The 0–0 Franck–Condon factor for ²⁴Mg²⁸Si⁻ → ²⁴Mg²⁸Si

In the photodetachment of ²⁴Mg²⁸Si⁻, each electronic state has a vibrational Hamiltonian H = −B d²/dρ² + V on ρ = r/rₑ > 0, where r is the bond length and z = 1 − 1/ρ. In cm⁻¹, for the reduced mass 12.914 u, without rotation or electron spin:

²⁴Mg²⁸Si⁻ (⁴Σ⁻): rₑ = 2.705 Å, B = 0.1784, V = 81400z² − 143000z³ − 22000z⁴ + 76000z⁵ + 1100000z⁶, fitted to CCSD(T)/def2-TZVPPD energies from 2.36 to 3.38 Å.
²⁴Mg²⁸Si (³Σ⁻): rₑ = 2.553 Å, B = 0.2003, V = 125800z² − 160000z³ − 293000z⁴ − 508000z⁵ + 4500000z⁶, fitted to CCSD(T)/def2-TZVPP energies from 2.25 to 3.16 Å.

Outside those ranges each V is only made to keep a single well. These rounded numbers define the problem. Use energy bounds to enclose q, the squared overlap in r of the two exact ground states. All claims are about this model, not about experiment.

Bounds, including any figure marked "at least", are rounded outwards (lower ones down, upper ones up), with Eckart's ε − L and α rounded up, and β − L down. Percentages, ratios and ⟨V⟩ (as ε less the kinetic energy) come from the printed numbers, but ε − L for several functions does not.

If a trial state has energy ε, and L ≤ E₀ and ε < β ≤ E₁, then Eckart's inequality limits its angle α from the ground state: sin²α ≤ (ε − L)/(β − L), in radians. A better L is Temple's, ε − σ²/(β − ε), where σ² is the energy variance. Kratzer's potential D(z − η)² supplies a first L, and β, through its levels D(1 − η)²(1 − g/n²), with g = D/B and n = v + ½ + √(g + ¼).

For ²⁴Mg²⁸Si⁻, V ≥ 47520(z − 0.0005)² − 0.03 (g = 266370) gives L = 91.8, and V ≥ 47800(z − 0.002)² − 1 gives β = 273.7. The state ρ^672.3 exp(−670ρ) has kinetic energy 0.1784·670²/1343.6 = 59.604 and ⟨V⟩ ≈ 60.317, so ε ≤ 119.921. Then sin²α ≤ 28.2/181.9, and α ≤ 0.405. Its energy variance is 50.38, so Temple's bound is L = 119.592, which gives sin²α ≤ 0.329/154.1 and α ≤ 0.0463. On a grid, uncertified, α = 0.0099.

For ²⁴Mg²⁸Si, V ≥ 74370(z − 0.0005)² − 0.05 (g = 371290) gives L = 121.7, and V ≥ 74800(z − 0.002)² − 1 gives β = 363.4. The state ρ^788.97 exp(−787ρ) has kinetic energy 0.2003·787²/1576.94 = 78.671 and ⟨V⟩ ≈ 79.319, so ε ≤ 157.990. Then sin²α ≤ 36.3/241.7, and α ≤ 0.398. Its energy variance is 40.42, so Temple's bound is L = 157.792, which gives sin²α ≤ 0.198/205.6 and α ≤ 0.0311. On a grid, uncertified, α = 0.0069.

In r the trial states decay as exp(−247.68946r) and exp(−308.26479r), and peak at 2.7143 and 2.5594 Å. With I(n, k) = Γ(n)/kⁿ their overlap is

I(1462.27, 555.95425)/√(I(1345.6, 495.37892)·I(1578.94, 616.52958)) ≈ 0.53262 ≈ cos 1.00911.

Angles between states obey the triangle inequality, so with Temple's bounds the exact states are 1.00911 ± 0.0774 apart, and 0.21 ≤ q ≤ 0.36. The table's later rows mix in neighbouring powers of ρ, equally on both sides, and θ is the angle between the two trial states.

functions | L from | ε − L of ²⁴Mg²⁸Si⁻ | α of ²⁴Mg²⁸Si⁻ | ε − L of ²⁴Mg²⁸Si | α of ²⁴Mg²⁸Si | θ | q | width/0.28393 | time
1 | Kratzer | 28.2 | 0.405 | 36.3 | 0.398 | 1.0091 | [0.00, 0.96] | 338% | –
1 | Temple | 0.329 | 0.0463 | 0.198 | 0.0311 | 1.00911 | [0.21, 0.36] | 53% | 6 ms
3 | Temple | 0.323 | 0.0458 | 0.198 | 0.0311 | 1.00979 | [0.21, 0.36] | 53% | 9 ms
5 | Temple | 0.000573 | 0.00194 | 0.000181 | 0.000939 | 1.008965 | [0.2812, 0.2865] | 1.9% | 10 ms
7 | Temple | 1.96×10⁻⁵ | 0.000357 | 1.47×10⁻⁵ | 0.000268 | 1.0089386 | [0.2832, 0.2844] | 0.42% | 20 ms
9 | Temple | 9.35×10⁻⁷ | 7.80×10⁻⁵ | 1.52×10⁻⁷ | 2.73×10⁻⁵ | 1.0089359 | [0.28373, 0.28393] | 0.070% | 30 ms

Three functions gain almost nothing over one. From 1 to 9 functions the sum of Temple's two gaps shrinks 480000-fold, but that of the angles, which go as their square roots, only 740-fold. In the last row ²⁴Mg²⁸Si⁻ contributes 74% of the total. Harmonic states exp(−a(r − rₑ)²/2), with a₁ = 92.3167 and a₂ = 121.590 Å⁻² and centres 0.152 Å apart, would give q = [2√(a₁a₂)/(a₁ + a₂)]·exp(−0.152²a₁a₂/(a₁ + a₂)) ≈ 0.2947, too high by at least 0.010. In the Franck–Condon approximation, at least 71.6% of the transitions leave ²⁴Mg²⁸Si vibrationally excited. The nine functions put the zero-point energies in [119.85117, 119.85118] and [157.94605, 157.94606], so it changes by an amount in [38.09487, 38.09489] cm⁻¹.

Gaps and ratios use the printed bounds unless stated. Intermediate decimals and uncertified values are each rounded from full precision.